Bounds from concavity in the infinite-U Hubbard model on the square tube at n = 1/4

Spin-½ electrons move on an infinite one-dimensional lattice with sites A, B, C and D in each cell, and the operators c are projected so that no site is doubly occupied. Each cell's bonds, with the far end's cell offset in brackets, are of two types:
  α (legs): A–A(1), B–B(1), C–C(1), D–D(1), with t = 1
  β (rungs): A–B, A–D, B–C, C–D, with t = 2
Each site has four bonds.

  H = −Σ_bonds t T_ij,

with T_ij = Σ_σ (c†_iσ c_jσ + h.c.) and n_i = n_i↑ + n_i↓. There are n = 1/4 electrons per site, or 1 per cell, and e is the ground-state energy per site. Let x = 2 be the hopping on the β bonds. What do energy bounds at other values of x prove about w = ⟨∂H/∂x⟩ per site, in any ground state at x = 2?

Bounds on e and w are rounded outwards (lower ones down, upper ones up), and a tiny safety margin can shift even round values. Gaps come from the printed numbers.

Here w = −⟨T_ij on β bonds⟩, averaged over equivalent terms. The ground state at x = 2 is a trial state at any other x, so e(x) ≤ e(2) + (x − 2)w. A lower bound at a larger x therefore limits w from below, and one at a smaller x from above.

Lower bounds come from Anderson's argument. In a symmetry-averaged state equivalent terms have equal means, so one cell of H − μ Σ n_i has the same mean as any cluster operator h with the same total coefficient for each type of term. That mean is at least the lowest level of h over all particle numbers. All sites are equivalent. The coefficients are optimized on the sites A0 B0 C0 D0 A1, and then on A0 B0 C0 D0 A1 B1 C1 D1 A2 B2, there with T_ij and S_i·S_j allowed on further pairs (S_i the spin at i), in 5 s a point. Sites are named by position, so B1 is site B of cell 1. Upper bounds are from matrix-product states of bond dimension up to 56. The gap between the two is given relative to the energy that the upper bound gains over uncorrelated sites, filled at random. These have energy 0.

At x = 2, with sites numbered from 1 as listed, the coefficients on five sites, at μ = −3.69, round to
  h = −4 T_15 − 4.95(T_12 + T_14)/2 − 3.05(T_23 + T_34)/2 + 6.54 n_1 + 4.19(n_2 + n_4)/2 + 1.54 n_3 + 2.49 n_5.
With 0, 1, 2, … electrons the lowest levels are about 0.00, −1.863, −1.859, 0.52, 4.54, 14.76. The proved minimum gives e ≥ [−1.8632 − 3.69]/4 ≥ −1.389.

At x = 4, the coefficients on five sites, at μ = −5.82, round to
  h = −4 T_15 − 9.94(T_12 + T_14)/2 − 6.06(T_23 + T_34)/2 + 9.4 n_1 + 9.09(n_2 + n_4)/2 + 3.17 n_3 + 1.62 n_5.
The levels are about 0.00, −3.395, −3.395, −0.17, 7.62, 23.28. The proved minimum gives e ≥ [−3.3953 − 5.82]/4 ≥ −2.304.

The table's other lower bounds, including all those on 10 sites, come from separate certificates that are not shown. Unless stated otherwise, what follows uses the better lower bound in each row.
x | lower bound, 5 sites | lower bound, 10 sites | upper bound | gap
0 | −0.501 | −0.501 | – | –
0.5 | −0.720 | −0.630 | – | –
1 | −0.941 | −0.798 | −0.718 | 11%
1.5 | −1.164 | −1.011 | – | –
2 | −1.389 | −1.232 | −1.160 | 6.2%
3 | −1.843 | −1.686 | – | –
4 | −2.304 | −2.151 | −2.098 | 2.5%
6 | −3.244 | −3.106 | – | –
8 | −4.200 | −4.080 | – | –

The chords from x = 2 are:
  to 0: w ≤ (−1.160 + 0.501)/2 ≤ −0.329
  to 0.5: w ≤ (−1.160 + 0.630)/1.5 ≤ −0.353
  to 1: w ≤ (−1.160 + 0.798) ≤ −0.362
  to 1.5: w ≤ (−1.160 + 1.011)/0.5 ≤ −0.298
  to 3: w ≥ (−1.686 + 1.160) ≥ −0.526
  to 4: w ≥ (−2.151 + 1.160)/2 ≥ −0.496
  to 6: w ≥ (−3.106 + 1.160)/4 ≥ −0.487
  to 8: w ≥ (−4.080 + 1.160)/6 ≥ −0.487
So −0.487 ≤ w ≤ −0.362, from x = 6 and 1. The trial state has −0.454 (uncertified). With five sites the range is −0.507 to −0.329. The short chord to 3 is not the best, and over so small a step the gap 0.072 amounts to 0.072 in w.

At x = 1 the best chords go to 6 and 0: w ≥ (−3.106 + 0.718)/5 ≥ −0.478 and w ≤ (−0.718 + 0.501) ≤ −0.217, against −0.429 in the trial state.
At x = 4 the best chords go to 8 and 1.5: w ≥ (−4.080 + 2.098)/4 ≥ −0.496 and w ≤ (−2.098 + 1.011)/2.5 ≤ −0.434, against −0.480 in the trial state.
These two ranges overlap, so they do not prove that w changes at all. Concavity also fills in the table: e(2.5) is at least the average of −1.232 and −1.686, so at least −1.459, and at most −1.160 + 0.5 × (−0.362) ≤ −1.341.